The anatomy of a DQG certificate for hydrazoic acid (HNNN) with N2–N3 at 1.4 Å, (8e, 8o)

The model geometry is planar Cs, with these bond lengths in Å: N1–N2 1.23; N2–N3 1.13; N1–H 0.99. Angles: N1–N2–N3 180°, H–N1–N2 116°. From there N2–N3 is set to 1.4 Å, the pieces moving rigidly. H is the Coulomb Hamiltonian of 8 electrons in the 8 natural orbitals of a ¹A′ CASSCF/cc-pVDZ solution, with 7 inner orbitals (6 a′, 1 a″) kept full. This finite model is defined by its integrals in double precision, and its lower bounds say nothing about the continuum.

Orbitals (Cs labels; main atomic weights):
1 (a′): σ(N1–H); N1 2p 49%, H 1s 32%
2 (a′): σ(N2–N3); N3 2p 44%, N2 2p 31%
3 (a″): mixed π; N3 2p 69%, N2 2p 18%
4 (a′): in-plane π(N2–N3); N3 2p 51%, N2 2p 40%
5 (a′): in-plane π*(N2–N3); N3 2p 49%, N2 2p 41%
6 (a″): π*(N–N); N2 2p 41%, N3 2p 31%
7 (a′): σ*(N2–N3); N3 2p 51%, N2 2s 23%
8 (a′): σ*(N1–H); H 1s 56%, N1 2p 23%

The determinant Φ with occupations |22220000⟩ lies at −163.7115 hartree. E is H's lowest singlet eigenvalue, in millihartree (mEh) from there, and −E will be called the correlation energy. Which spin and symmetry blocks of the D, Q and G conditions carry the lower bound, and which squares hold its slack?

Energy bounds are rounded outwards (lower ones down, upper ones up). The gaps and percentages that follow come from the printed numbers, except the channels' shares in Φ and Ψ, which are rounded to add up to 100%.

⟨H⟩ is linear in the one- and two-electron density matrices (the moments), so its minimum under conditions that every state obeys is a lower bound, here certified in interval arithmetic. The minimizing moments are called the optimum. With annihilators a, occupations n = a†a and their total N, ⟨B†B⟩ ≥ 0 for any linear combination B of monomials aa (D), a†a† (Q) or a†a (G). For aaa (T1) or a†aa (T2), the three-electron terms cancel in ⟨B†B + BB†⟩ ≥ 0. T2′ is ⟨B†B + CC†⟩ ≥ 0, where C is of type a†aa and B adds single annihilators to it. The moments are spin-invariant, and obey the sum rules ⟨X(N − 8)⟩ = ⟨XS_z⟩ = 0 for X = 1 or a†a. So the 8 electrons form 10 singlet and 18 triplet pairs, as do the 8 holes. The singlet operators are P(p,q) = (a_p↑a_q↓ + a_q↑a_p↓)/√2, P(p,p) = a_p↑a_p↓ and C(p,q) = (a†_p↑a_q↑ + a†_p↓a_q↓)/√2, and the triplets are represented by R(p,q) = a_p↑a_q↑ and M(p,q) = a†_p↑a_q↓. Each condition thus splits into a singlet and a triplet channel, which are matrices with a row for each operator.

Full CI (924 ¹A′ functions) gives a state Ψ with the leading weights |22220000⟩ 0.861, |22202000⟩ 0.037, |22111100⟩ 0.028, |22020200⟩ 0.024, |21211010⟩ 0.013, |21120110⟩ 0.010 and occupations 1.984, 1.955, 1.894, 1.865, 0.136, 0.105, 0.045, 0.016. Ψ proves E ≤ −202.65 and is numerically exact, so a lower bound's gap to that is its own slack. DQG gives E ≥ −218.36 in 0.3 s, a gap of 15.71 mEh, or 7.8% of the correlation energy.

The multipliers found write H − L = Σ w B†B, with L the bound and w ≥ 0 in mEh, up to the sum rules and the spin average. So in Φ the squares add up to −L = 218.36 mEh. These are the largest, with the leading terms of each normalized B (all such details are uncertified).
block | terms of B that annihilate Φ | its other terms | w | ⟨B†B⟩ in Φ | product
G singlet A′ | 0.41 C(8,8) + 0.40 C(2,7) + 0.34 C(3,6) + … | 0.42 C(1,1) − 0.17 C(3,3) + 0.17 C(5,4) + 0.16 C(6,3) − 0.13 C(2,2) + … | 1634 | 0.067 | 109
G singlet A′ | 0.60 C(2,7) − 0.35 C(1,8) − 0.32 C(8,8) + … | −0.31 C(1,1) + 0.19 C(2,2) + 0.17 C(5,4) + 0.12 C(6,3) + 0.11 C(4,4) + … | 972 | 0.054 | 52.5
G triplet A′ | 0.68 M(2,7) + 0.42 M(3,6) − 0.31 M(1,1) + … | −0.12 M(5,4) − 0.12 M(6,3) − 0.09 M(7,2) − 0.02 M(8,1) + … | 302 | 0.037 | 11.2
D singlet A′ | 0.81 P(7,7) + 0.42 P(6,6) + 0.35 P(5,5) + … | 0.12 P(3,3) + 0.11 P(4,4) + 0.10 P(2,2) + 0.02 P(1,1) + … | 204 | 0.037 | 7.55
That is 83% of the sum.

In Ψ they add up to the gap, and the bound would be exact if every B annihilated Ψ. These are the largest there.
block | terms of B that annihilate Φ | its other terms | w | ⟨B†B⟩ in Ψ | product
G singlet A′ | 0.41 C(8,8) + 0.40 C(2,7) + 0.34 C(3,6) + … | 0.42 C(1,1) − 0.17 C(3,3) + 0.17 C(5,4) + 0.16 C(6,3) − 0.13 C(2,2) + … | 1634 | 0.0015 | 2.45
G singlet A′ | 0.60 C(2,7) − 0.35 C(1,8) − 0.32 C(8,8) + … | −0.31 C(1,1) + 0.19 C(2,2) + 0.17 C(5,4) + 0.12 C(6,3) + 0.11 C(4,4) + … | 972 | 0.0013 | 1.26
G singlet A′ | 0.54 C(2,7) − 0.43 C(4,5) − 0.39 C(3,6) + … | −0.14 C(2,2) − 0.09 C(5,4) + 0.09 C(3,3) − 0.07 C(6,3) + 0.05 C(1,1) + … | 274 | 0.0046 | 1.26
G singlet A′ | 0.57 C(2,5) + 0.56 C(4,7) + 0.37 C(2,7) + … | −0.06 C(5,4) + 0.06 C(3,3) − 0.04 C(2,2) − 0.03 C(6,3) + 0.03 C(7,4) + … | 291 | 0.0037 | 1.08
That is 39% of the sum.

Each channel's share of those two sums, over all its squares before rounding, and the bound without it:
channel | rows | in Φ | in Ψ | E ≥ without it | factor on the gap
D singlet | 36 | 4% | 5% | −224.4 | ×1.38
D triplet | 28 | < 1% | 3% | −218.84 | ×1.03
Q singlet | 36 | 6% | 7% | −226.0 | ×1.49
Q triplet | 28 | < 1% | 4% | −219.57 | ×1.08
G singlet | 64 | 80% | 68% | −1291 | ×69.3
G triplet | 64 | 10% | 13% | −229.2 | ×1.69

Without the G singlet, the optimum violates G, for example on orbitals 3 [mixed π], 4 [in-plane π(N2–N3)], 5 [in-plane π*(N2–N3)] and 6 [π*(N–N)]. Take B₁ = a†₅↑a₄↑, B₂ = a†₃↑a₆↑ and B₃ = a†₃↓a₆↓.
rounded mean of | Ψ | optimum
B₁†B₁ = n₄↑(1−n₅↑) = n₄↑ − n₄↑n₅↑ | 0.927 | 0.726
B₂†B₂ = (1−n₃↑)n₆↑ = n₆↑ − n₃↑n₆↑ | 0.049 | 0.195
B₃†B₃ = (1−n₃↓)n₆↓ = n₆↓ − n₃↓n₆↓ | 0.049 | 0.195
B₁†B₂ = a†₄↑a₅↑a†₃↑a₆↑ = −a†₃↑a†₄↑a₆↑a₅↑ | −0.052 | −0.425
B₁†B₃ = a†₄↑a₅↑a†₃↓a₆↓ = −a†₃↓a†₄↑a₆↓a₅↑ | −0.102 | −0.419
B₂†B₃ = a†₆↑a₃↑a†₃↓a₆↓ = −a†₃↓a†₆↑a₆↓a₃↑ | 0.015 | −0.009
For B = B₁ + B₂ + B₃, the last column gives ⟨B†B⟩ = 0.726 + 0.195 + 0.195 − 2×0.425 − 2×0.419 − 2×0.009 = −0.590, against 0.747 in Ψ.

Without the G triplet, the optimum violates G, for example on orbitals 3 [mixed π], 4 [in-plane π(N2–N3)], 5 [in-plane π*(N2–N3)] and 6 [π*(N–N)]. Take B₁ = a†₆↑a₃↓, B₂ = a†₅↑a₄↓ and B₃ = a†₃↑a₆↓.
rounded mean of | Ψ | optimum
B₁†B₁ = n₃↓(1−n₆↑) = n₃↓ − n₃↓n₆↑ | 0.928 | 0.916
B₂†B₂ = n₄↓(1−n₅↑) = n₄↓ − n₄↓n₅↑ | 0.912 | 0.906
B₃†B₃ = (1−n₃↑)n₆↓ = n₆↓ − n₃↑n₆↓ | 0.034 | 0.048
B₁†B₂ = a†₃↓a₆↑a†₅↑a₄↓ = −a†₃↓a†₅↑a₆↑a₄↓ | 0.018 | 0.015
B₁†B₃ = a†₃↓a₆↑a†₃↑a₆↓ = −a†₃↑a†₃↓a₆↓a₆↑ | 0.161 | 0.204
B₂†B₃ = a†₄↓a₅↑a†₃↑a₆↓ = −a†₃↑a†₄↓a₆↓a₅↑ | 0.050 | 0.096
For B = 2B₁ + B₂ − 8B₃, the last column gives ⟨B†B⟩ = 4×0.916 + 0.906 + 64×0.048 + 4×0.015 − 32×0.204 − 16×0.096 = −0.362, against 0.920 in Ψ.

Without the Q singlet, the optimum violates Q, for example on orbitals 3 [mixed π], 4 [in-plane π(N2–N3)] and 5 [in-plane π*(N2–N3)]. Take B₁ = a†₅↑a†₅↓, B₂ = a†₄↑a†₄↓ and B₃ = a†₃↑a†₃↓.
rounded mean of | Ψ | optimum
B₁†B₁ = (1−n₅↑)(1−n₅↓) = 1 − n₅↑ − n₅↓ + n₅↑n₅↓ | 0.910 | 0.907
B₂†B₂ = (1−n₄↑)(1−n₄↓) = 1 − n₄↑ − n₄↓ + n₄↑n₄↓ | 0.045 | 0.046
B₃†B₃ = (1−n₃↑)(1−n₃↓) = 1 − n₃↑ − n₃↓ + n₃↑n₃↓ | 0.032 | 0.031
B₁†B₂ = a₅↓a₅↑a†₄↑a†₄↓ = a†₄↑a†₄↓a₅↓a₅↑ | −0.195 | −0.219
B₁†B₃ = a₅↓a₅↑a†₃↑a†₃↓ = a†₃↑a†₃↓a₅↓a₅↑ | −0.027 | −0.048
B₂†B₃ = a₄↓a₄↑a†₃↑a†₃↓ = a†₃↑a†₃↓a₄↓a₄↑ | 0.008 | −0.021
For B = B₁ + 3B₂ + 2B₃, the last column gives ⟨B†B⟩ = 0.907 + 9×0.046 + 4×0.031 − 6×0.219 − 4×0.048 − 12×0.021 = −0.313, against 0.261 in Ψ.

Without the D singlet, the optimum violates D, for example on orbitals 3 [mixed π], 6 [π*(N–N)] and 7 [σ*(N2–N3)]. Take B₁ = a₃↓a₃↑, B₂ = a₆↓a₆↑ and B₃ = a₇↓a₇↑.
rounded mean of | Ψ | optimum
B₁†B₁ = n₃↑n₃↓ | 0.925 | 0.919
B₂†B₂ = n₆↑n₆↓ | 0.031 | 0.031
B₃†B₃ = n₇↑n₇↓ | 0.009 | 0.010
B₁†B₂ = a†₃↑a†₃↓a₆↓a₆↑ | −0.161 | −0.182
B₁†B₃ = a†₃↑a†₃↓a₇↓a₇↑ | −0.022 | −0.079
B₂†B₃ = a†₆↑a†₆↓a₇↓a₇↑ | 0.006 | −0.002
For B = B₁ + 3B₂ + 2B₃, the last column gives ⟨B†B⟩ = 0.919 + 9×0.031 + 4×0.010 − 6×0.182 − 4×0.079 − 12×0.002 = −0.194, against 0.258 in Ψ.

Without the Q triplet, the optimum violates Q, for example on orbitals 2 [σ(N2–N3)] and 7 [σ*(N2–N3)]. For B = a†₂↑a†₇↑, B†B = (1−n₂↑)(1−n₇↑) = 1 − n₂↑ − n₇↑ + n₂↑n₇↑ has the mean 0.0027 in Ψ, but −0.0016 in that optimum.

Dropping a single symmetry block of G gives these lower bounds, and factors on the gap.
symmetry | rows | singlet | triplet
A′ | 40 | −1291 (×69.3) | −229.2 (×1.69)
A″ | 24 | −227.3 (×1.57) | −218.44 (×1.01)

Adding three-index channels to DQG, one at a time:
added | rows | E ≥ | gap closed | seconds
T1 doublet | 168 | −211.73 | 42% | 0.6
T1 quartet | 56 | −217.17 | 7.6% | 0.3
T2′ doublet | 520 | −204.93 | 85% | 3.5
T2′ quartet | 224 | −211.80 | 42% | 0.7
all four | 968 | −204.92 | 86% | 4.5